Anticommuting sets for a cluster–Ising model on an open chain of five sites

Each site has a spin ½ with Pauli matrices X, Y, Z, and a string is a product of these. Enclose the lowest eigenvalue E₀ of
  (a) H = −X₁Z₂ − 4Z₁X₂Z₃ − 2Z₂X₃Z₄ − 4Z₃X₄Z₅ − Z₄X₅ + 2X₁X₂ + 2X₂X₃ + 2X₃X₄ + 2X₄X₅
  (b) H = −X₁Z₂ − Z₁X₂Z₃ − Z₂X₃Z₄ − Z₃X₄Z₅ − Z₄X₅ − 3X₁X₂ − 3X₂X₃ − 3X₃X₄ − 3X₄X₅

Bounds are rounded outwards (lower ones down, upper ones up). Percentages come from the rounded numbers as printed.

(a) Giving each term its own lowest eigenvalue, E₀ ≥ −20. These terms anticommute:
  X₁Z₂ with X₁X₂, X₂X₃
  Z₁X₂Z₃ with X₁X₂, X₂X₃, X₃X₄
  Z₂X₃Z₄ with X₁X₂, X₂X₃, X₃X₄, X₄X₅
  Z₃X₄Z₅ with X₂X₃, X₃X₄, X₄X₅
  Z₄X₅ with X₃X₄, X₄X₅
A sum Σ aP of mutually anticommuting strings squares to Σ a², so it is at least −√(Σ a²). Splitting the terms into such groups,
  2X₁X₂ − X₁Z₂ ≥ −√(4 + 1) = −√5
  2X₂X₃ − 4Z₁X₂Z₃ ≥ −√(4 + 16) = −2√5
  2X₃X₄ − 2Z₂X₃Z₄ ≥ −√(4 + 4) = −2√2
  2X₄X₅ − 4Z₃X₄Z₅ ≥ −√(4 + 16) = −2√5
  −Z₄X₅ ≥ −1
and E₀ ≥ −1 − 2√2 − 5√5 ≥ −15.0088.

Putting a = ⟨P⟩ gives Σ⟨P⟩² ≤ 1 on any such set. These inequalities can be added with weights, even where the sets overlap. The weighted sets
  1 × {X₁Z₂, X₂X₃}
  3 × {Z₁X₂Z₃, X₁X₂}
  1 × {Z₁X₂Z₃, X₃X₄}
  2 × {Z₂X₃Z₄, X₄X₅}
  1 × {Z₄X₅, X₄X₅}
  2 × {Z₃X₄Z₅, X₂X₃}
  2 × {Z₃X₄Z₅, X₃X₄}
add up to ⟨X₁Z₂⟩² + 4⟨Z₁X₂Z₃⟩² + 2⟨Z₂X₃Z₄⟩² + 4⟨Z₃X₄Z₅⟩² + ⟨Z₄X₅⟩² + 3⟨X₁X₂⟩² + 3⟨X₂X₃⟩² + 3⟨X₃X₄⟩² + 3⟨X₄X₅⟩² ≤ 12. By Cauchy–Schwarz, with each squared coupling divided by its coefficient in that sum,
  ⟨H⟩² ≤ 12·(1 + 16/4 + 4/2 + 16/4 + 1 + 4/3 + 4/3 + 4/3 + 4/3) = 208,
so E₀ ≥ −4√13 ≥ −14.4223.

For an upper bound, start from the state with X₁Z₂ = Z₁X₂Z₃ = Z₂X₃Z₄ = Z₄X₅ = Z₃X₄Z₅ = 1. With c = cos θ and s = sin θ, U = exp(iθG/2) has U†PU = cP + i·sPG if P anticommutes with G. Apply U in turn for
  G = Y₂, c₁ = 24/25, s₁ = 7/25
  G = Y₄, c₂ = 24/25, s₂ = 7/25
  G = Y₃Z₅, c₃ = 40/41, s₃ = 9/41
  G = X₁Y₂X₃, c₄ = 40/41, s₄ = 9/41
Only products of the fixed strings have nonzero means in the starting state, so ⟨X₁Z₂⟩ = c₁c₄ = 192/205, ⟨Z₁X₂Z₃⟩ = c₁c₃c₄ = 1536/1681, ⟨Z₂X₃Z₄⟩ = c₁c₂c₃c₄ = 36864/42025, ⟨Z₃X₄Z₅⟩ = c₂c₃c₄ = 1536/1681, ⟨Z₄X₅⟩ = c₂c₃ = 192/205, ⟨X₁X₂⟩ = −s₁c₄ = −56/205, ⟨X₂X₃⟩ = −c₁s₄ = −216/1025, ⟨X₃X₄⟩ = −c₂s₃ = −216/1025, ⟨X₄X₅⟩ = −s₂c₃ = −56/205. This gives ⟨H⟩ = −192/205 − 4·(1536/1681) − 2·(36864/42025) − 4·(1536/1681) − 192/205 + 2·(−56/205) + 2·(−216/1025) + 2·(−216/1025) + 2·(−56/205) ≤ −12.8730.

Hence −14.4223 ≤ E₀ ≤ −12.8730, a gap of 12% of the trial energy's depth below the spectrum's mean (at 0). Numerically (uncertified) E₀ ≈ −13.0555, so the lower bound has 88% of the slack. In the numerical ground state the sets have Σ⟨P⟩² ≈ 0.87, 0.91, 0.87, 0.85, 0.91, 0.87, 0.87. Equality in the bound would need, among other things, ⟨X₂X₃⟩ ≈ −0.55, ⟨X₃X₄⟩ ≈ −0.55 and ⟨X₁X₂⟩ ≈ −0.55, where that state has −0.27, −0.27 and −0.34.

(b) Term by term, E₀ ≥ −17. Grouping the terms,
  −3X₁X₂ − X₁Z₂ ≥ −√(9 + 1) = −√10
  −3X₂X₃ − Z₁X₂Z₃ ≥ −√(9 + 1) = −√10
  −3X₃X₄ − Z₂X₃Z₄ ≥ −√(9 + 1) = −√10
  −3X₄X₅ − Z₄X₅ ≥ −√(9 + 1) = −√10
  −Z₃X₄Z₅ ≥ −1
and E₀ ≥ −1 − 4√10 ≥ −13.6492.

The weighted sets
  4 × {X₁Z₂, X₂X₃}
  4 × {Z₁X₂Z₃, X₁X₂}
  1 × {Z₂X₃Z₄, X₁X₂}
  3 × {Z₂X₃Z₄, X₄X₅}
  2 × {Z₄X₅, X₃X₄}
  2 × {Z₄X₅, X₄X₅}
  1 × {Z₃X₄Z₅, X₂X₃}
  3 × {Z₃X₄Z₅, X₃X₄}
add up to 4⟨X₁Z₂⟩² + 4⟨Z₁X₂Z₃⟩² + 4⟨Z₂X₃Z₄⟩² + 4⟨Z₃X₄Z₅⟩² + 4⟨Z₄X₅⟩² + 5⟨X₁X₂⟩² + 5⟨X₂X₃⟩² + 5⟨X₃X₄⟩² + 5⟨X₄X₅⟩² ≤ 20. By Cauchy–Schwarz,
  ⟨H⟩² ≤ 20·(1/4 + 1/4 + 1/4 + 1/4 + 1/4 + 9/5 + 9/5 + 9/5 + 9/5) = 169,
so E₀ ≥ −13.

For an upper bound, take these blocks side by side (unnormalized, with Z = 1 on ↑):
  5|↑↑⟩ + 4|↑↓⟩ + 5|↓↑⟩ + 4|↓↓⟩ on sites 1 and 2, with ⟨X₂⟩ = ⟨X₁X₂⟩ = 40/41, ⟨Z₂⟩ = ⟨X₁Z₂⟩ = 9/41, ⟨Z₁X₂⟩ = 0
  7|↑↑↑⟩ + 7|↑↑↓⟩ + 6|↑↓↑⟩ + 5|↑↓↓⟩ + 7|↓↑↑⟩ + 7|↓↑↓⟩ + 5|↓↓↑⟩ + 6|↓↓↓⟩ on sites 3, 4 and 5, with ⟨X₃⟩ = 158/159, ⟨Z₃⟩ = 0, ⟨X₃X₄⟩ = ⟨X₄X₅⟩ = 154/159, ⟨X₃Z₄⟩ = ⟨Z₄X₅⟩ = 38/159, ⟨Z₃X₄Z₅⟩ = 14/159
A term's mean is the product of its parts' means in the blocks. This gives ⟨H⟩ = −9/41 − (9/41)·(38/159) − 14/159 − 38/159 − 3·(40/41) − 3·(40/41)·(158/159) − 3·(154/159) − 3·(154/159) ≤ −12.2455.

Hence −13 ≤ E₀ ≤ −12.2455, a gap of 6.2% of the trial energy's depth below the spectrum's mean (at 0). Numerically E₀ ≈ −12.3610, so the lower bound has 85% of the slack. In the ground state the sets have Σ⟨P⟩² ≈ 0.97, 0.95, 0.95, 0.95, 0.97, 0.98, 0.94, 0.94. Equality in the bound would need, among other things, ⟨Z₂X₃Z₄⟩ ≈ 0.38, ⟨Z₁X₂Z₃⟩ ≈ 0.38 and ⟨Z₃X₄Z₅⟩ ≈ 0.38, where that state has 0.12, 0.13 and 0.13.